Casimir bounds for Ni₆Cu₆ as a 12-site fragment of the face-centred cubic lattice

Sites 1…5, 8 are Ni²⁺ (s = 1); sites 6, 7, 9, 10, 11, 12 are Cu²⁺ (s = 1/2). H = Σ J Sᵢ·Sⱼ over 24 bonds (model values, cm⁻¹):
J = 40 on 4–6, 4–9, 5–7, 5–10, 8–11, 8–12
J = 10 on 1–4, 1–5, 2–4, 2–8, 3–5, 3–8, 6–9, 7–10, 11–12
J = −10 on 6–7, 9–11, 10–12
J = 8 on 1–2, 1–3, 2–3, 4–5, 4–8, 5–8
Bound E₀, the lowest of its 46,656 energies, by splitting H into solvable pieces.

Bounds are rounded outwards (lower ones down, upper ones up). Gaps, the slack and its shares come from the printed numbers.

If H is a sum of pieces, E₀ is at least the sum of their lowest eigenvalues. S(A) sums the spins on the sites A, so S(A)² = Σ s(s+1) + 2Σ Sᵢ·Sⱼ. Two such spins of sizes a and b, coupled to c (written a ⊗ b → c), have S(A)·S(B) = [c(c+1) − a(a+1) − b(b+1)]/2. Images are under the 6 symmetries generated by (2 3)(4 5)(6 7)(9 10)(11 12) and (1 2)(5 8)(6 9)(7 11)(10 12).

Minimizing each bond, E₀ ≥ −6×8×1×(1 + 1) − 6×10×1×(1 + 1) − 6×40×(1/2)×(1 + 1) − 3×10×(1/2)×(1/2) − 3×10×(1/2)×(1/2 + 1) = −486. That would need S₄·S(1,2,5,6,8,9) = −4×2 − 2×1 = −10, below its minimum −6.

A star is a site with some of its neighbours. A linear program shares the couplings among stars:
  4 S₄·S(1,2,5,6,9) ≥ −4×1×(4 + 1) = −20 [6 images]
  2 S₁·S(2,3,4) ≥ −2×1×(3 + 1) = −8; likewise S₁·S(2,3,5), S₂·S(1,3,4), S₂·S(1,3,8), S₃·S(1,2,5) and S₃·S(1,2,8)
  27 S₄·S(6,9) ≥ −27×1×(1 + 1) = −54; likewise S₅·S(7,10) and S₈·S(11,12)
  5 S₆·S(4,9) ≥ −5×(1/2)×(3/2 + 1) = −6.25; likewise S₇·S(5,10), S₉·S(4,6), S₁₀·S(5,7), S₁₁·S(8,12) and S₁₂·S(8,11)
  −10 S₆·S₇ ≥ −10×(1/2)×(1/2) = −2.5; likewise S₉·S₁₁ and S₁₀·S₁₂
Pairs in several pieces get their full J: 4×2 = 8 on 1–2; 2×4 + 2 = 10 on 1–4; 2×4 = 8 on 4–5; 27 + 5 + 2×4 = 40 on 4–6; 2×5 = 10 on 6–9 (and pairs equivalent by symmetry). So E₀ ≥ −6×20 − 6×8 − 3×54 − 6×6.25 − 3×2.5 = −375. No weights do better: ⟨Sᵢ·Sⱼ⟩ = −1.5 on 1–2, 1–3, 2–3; −1 on 1–4, 1–5, 2–4, 2–8, 3–5, 3–8, 4–5, 4–6, 4–8, 4–9, 5–7, 5–8, 5–10, 8–11, 8–12; 0.25 on 6–7, 9–11, 10–12; −0.25 on 6–9, 7–10, 11–12 obeys all such inequalities at this energy. But it makes S(1,2,3)² = 6 + 2×(−3×1.5) = −3, below its minimum 0.

Adding triangles:
  10 S₄·S(1,2,6,9) ≥ −10×1×(3 + 1) = −40; likewise S₅·S(1,3,7,10) and S₈·S(2,3,11,12)
  4 S₄·S(5,6,9) ≥ −4×1×(2 + 1) = −12 [6 images]
  4 S(1,2,3)² ≥ 0
  12 S₄·S(6,9) ≥ −12×1×(1 + 1) = −24; likewise S₅·S(7,10) and S₈·S(11,12)
  5 S(4,6,9)² ≥ 0; likewise S(5,7,10)² and S(8,11,12)²
  −10 S₆·S₇ ≥ −10×(1/2)×(1/2) = −2.5; likewise S₉·S₁₁ and S₁₀·S₁₂
Pairs in several pieces get their full J: 2×4 = 8 on 4–5; 12 + 2×10 + 2×4 = 40 on 4–6 (and pairs equivalent by symmetry). Subtract the squares' s(s+1) terms, 27×2 + 30×0.75 = 76.5. So E₀ ≥ −3×40 − 6×12 − 3×24 − 3×2.5 − 76.5 = −348. Bicliques such as S(1,8)·S(2,3,4,5) gain nothing.

S(A)², S(B)² and S(A)·S(B) commute, so mixed pieces are solvable too, bonded or not:
  −3.1 S₆·S(1,2,5,7,8) + 0.3 S(1,2,5,7,8)² is least at 1/2 ⊗ 5/2 → 3: −3.1×1.25 + 0.3×8.75 = −1.25 [6 images]
  −0.3 S(1,2)·S(5,7,10) + 0.65 S(5,7,10)² is least at 2 ⊗ 0 → 2: −0.3×0 + 0.65×0 = 0 [6 images]
  8 S₄·S(1,2,6,9) + 1.65 S(1,2,6,9)² is least at 1 ⊗ 2 → 1: 8×(−3) + 1.65×6 = −14.1 [3 images]
  3.4 S(4,5)·S(8,11,12) + 5.15 S(8,11,12)² is least at 2 ⊗ 0 → 2: 3.4×0 + 5.15×0 = 0 [3 images]
  −0.6 S₆·S(1,5,7,9) + 0.05 S(1,5,7,9)² is least at 1/2 ⊗ 3 → 7/2: −0.6×1.5 + 0.05×12 = −0.3 [6 images]
  S(1,2)·S(3,4) + 0.75 S(1,2)² − 0.9 S(3,4)² is least at 2 ⊗ 2 → 0: (−6) + 0.75×6 − 0.9×6 = −6.9 [3 images]
  −0.9 S₆·S(8,9,11) + 0.15 S(8,9,11)² is least at 1/2 ⊗ 1 → 3/2: −0.9×0.5 + 0.15×2 = −0.15 [6 images]
  18.1 S₄·S(6,9) ≥ −18.1×1×(1 + 1) = −36.2; likewise S₅·S(7,10) and S₈·S(11,12)
  −1.6 S₆·S(7,9) + 0.4 S(7,9)² is least at 1/2 ⊗ 1 → 3/2: −1.6×0.5 + 0.4×2 = 0 [6 images]
  −0.1 S₄·S₁₀ ≥ −0.1×1×(1/2) = −0.05; likewise S₄·S₁₂, S₅·S₉, S₅·S₁₁, S₆·S₈ and S₇·S₈
Pairs in several pieces get their full J: 3.3 + 1.5 + 2×1 + 2×0.6 = 8 on 1–2; 8 + 1 + 2×0.6 + 0.1 − 0.3 = 10 on 1–4; 3.3 + 0.6 + 0.1 − 0.3 − 0.6 − 3.1 = 0 on 1–6; 4×0.6 − 2×0.3 − 1.8 = 0 on 1–8; 3.3 + 0.1 − 0.3 − 3.1 = 0 on 1–9; 0.6 − 2×0.3 = 0 on 1–11; 2×3.4 + 2×0.6 = 8 on 4–5; 18.1 + 10.3 + 8 + 2×1.3 + 0.6 + 0.3 + 0.1 = 40 on 4–6; 3.4 + 0.3 − 0.6 − 3.1 = 0 on 4–7; 3.4 + 0.6 + 0.1 − 0.1 − 0.9 − 3.1 = 0 on 4–10; 2×0.3 − 2×0.6 − 2×1.6 − 2×3.1 = −10 on 6–7; 10.3 + 3.3 + 2×1.3 − 2×0.6 − 2×0.9 − 2×1.6 = 10 on 6–9; 0.8 + 0.1 − 0.9 = 0 on 6–10 (and pairs equivalent by symmetry). Subtract the squares' s(s+1) terms, 57.6×0.75 + 37.05×2 = 117.3. So E₀ ≥ −6×1.25 − 3×14.1 − 6×0.3 − 3×6.9 − 6×0.15 − 3×36.2 − 6×0.05 − 117.3 = −299.4.

Any state's mean energy bounds E₀ from above. A collinear state with 2, 5, 6, 8, 9 down frustrates 1–3, 1–4, 2–8, 5–8, 6–7, 6–9, 7–10, 9–11, 11–12 and gives −6×20 − 4×10 − 4×8 − 2.5 + 5×2.5 + 2×8 + 2×10 = −146. In a coupled state Sᵢ acts as gᵢS(A) (projection theorem), with g = 1 at first. Joining A to B adds the energy K times the product S(A)·S(B), where K = Σ J gᵢgⱼ over the bonds between them:
  Align S(6,9) to 1: g = 1/2, inner bonds 10×0.25 = 2.5.
  Align S(7,10) to 1: g = 1/2, inner bonds 10×0.25 = 2.5.
  Align S(11,12) to 1: g = 1/2, inner bonds 10×0.25 = 2.5.
  S₁ with S₂, 1 ⊗ 1 → 1: product (2 − 2 − 2)/2 = −1, K = 8, energy −8; g scales by 1/2 and 1/2.
  S(1,2) with S₃, 1 ⊗ 1 → 0: product (0 − 2 − 2)/2 = −2, K = 2×8×(1/2) = 8, energy −16.
  S₅ with S(7,10), 1 ⊗ 1 → 0: product (0 − 2 − 2)/2 = −2, K = 2×40×(1/2) = 40, energy −80.
  S₄ with S(6,9), 1 ⊗ 1 → 0: product (0 − 2 − 2)/2 = −2, K = 2×40×(1/2) = 40, energy −80.
  S₈ with S(11,12), 1 ⊗ 1 → 0: product (0 − 2 − 2)/2 = −2, K = 2×40×(1/2) = 40, energy −80.
So E₀ ≤ 3×2.5 − 8 − 16 − 3×80 = −256.5, with S = 0.

method | certified E₀ | relative gap to −268.21
24 bonds | ≥ −486.00 | 81%
+ 228 stars | ≥ −375.00 | 40%
+ 11 triangles | ≥ −348.00 | 30%
+ 33 bicliques | ≥ −348.00 | 30%
48 pieces as above | ≥ −299.40 | 12%
best mixed pieces found on pairs, ≤ 6 connected sites, stars or bicliques (0.1 s) | ≥ −297.37 | 11%
SDP, ⟨O†O⟩ ≥ 0 for O linear in the spins (14 moments, <0.1 s) | ≥ −372.62 | 39%
SDP, O quadratic (343 moments, 0.2 s) | ≥ −269.43 | 0.45%
collinear | ≤ −146.00 | 46%
coupled | ≤ −256.50 | 4.4%
matrix-product state (36 multiplets kept, S = 0, 0.4 s) | ≤ −268.21 | 0

Uncertified ⟨Sᵢ·Sⱼ⟩, averaged over images, in the matrix-product state (coupled state in brackets): −0.932 (−1.000) on 1–2, −0.326 (0.000) on 1–4, −0.222 (0.000) on 4–5, −0.955 (−1.000) on 4–6, −0.029 (0.000) on 6–7, 0.248 (0.250) on 6–9. The last split's slack, −268.21 + 299.4 = 31.19, divides among its pieces by how far their means in that state (from unrounded correlations) exceed their minima:
piece | mean | minimum | share with images
−3.1 S₆·S(1,2,5,7,8) + 0.3 S(1,2,5,7,8)² | 0.15 | −1.25 | 27%
8 S₄·S(1,2,6,9) + 1.65 S(1,2,6,9)² | −11.8 | −14.1 | 22%
18.1 S₄·S(6,9) | −34.6 | −36.2 | 15%
S(1,2)·S(3,4) + 0.75 S(1,2)² − 0.9 S(3,4)² | −5.54 | −6.9 | 13%
3.4 S(4,5)·S(8,11,12) + 5.15 S(8,11,12)² | 0.88 | 0 | 8%
−0.6 S₆·S(1,5,7,9) + 0.05 S(1,5,7,9)² | −0.10 | −0.3 | 4%
−1.6 S₆·S(7,9) + 0.4 S(7,9)² | 0.20 | 0 | 4%
−0.3 S(1,2)·S(5,7,10) + 0.65 S(5,7,10)² | 0.14 | 0 | 3%
−0.9 S₆·S(8,9,11) + 0.15 S(8,9,11)² | −0.03 | −0.15 | 2%
−0.1 S₄·S₁₀ | −0.01 | −0.05 | 1%
Rounding makes the shares total 99%.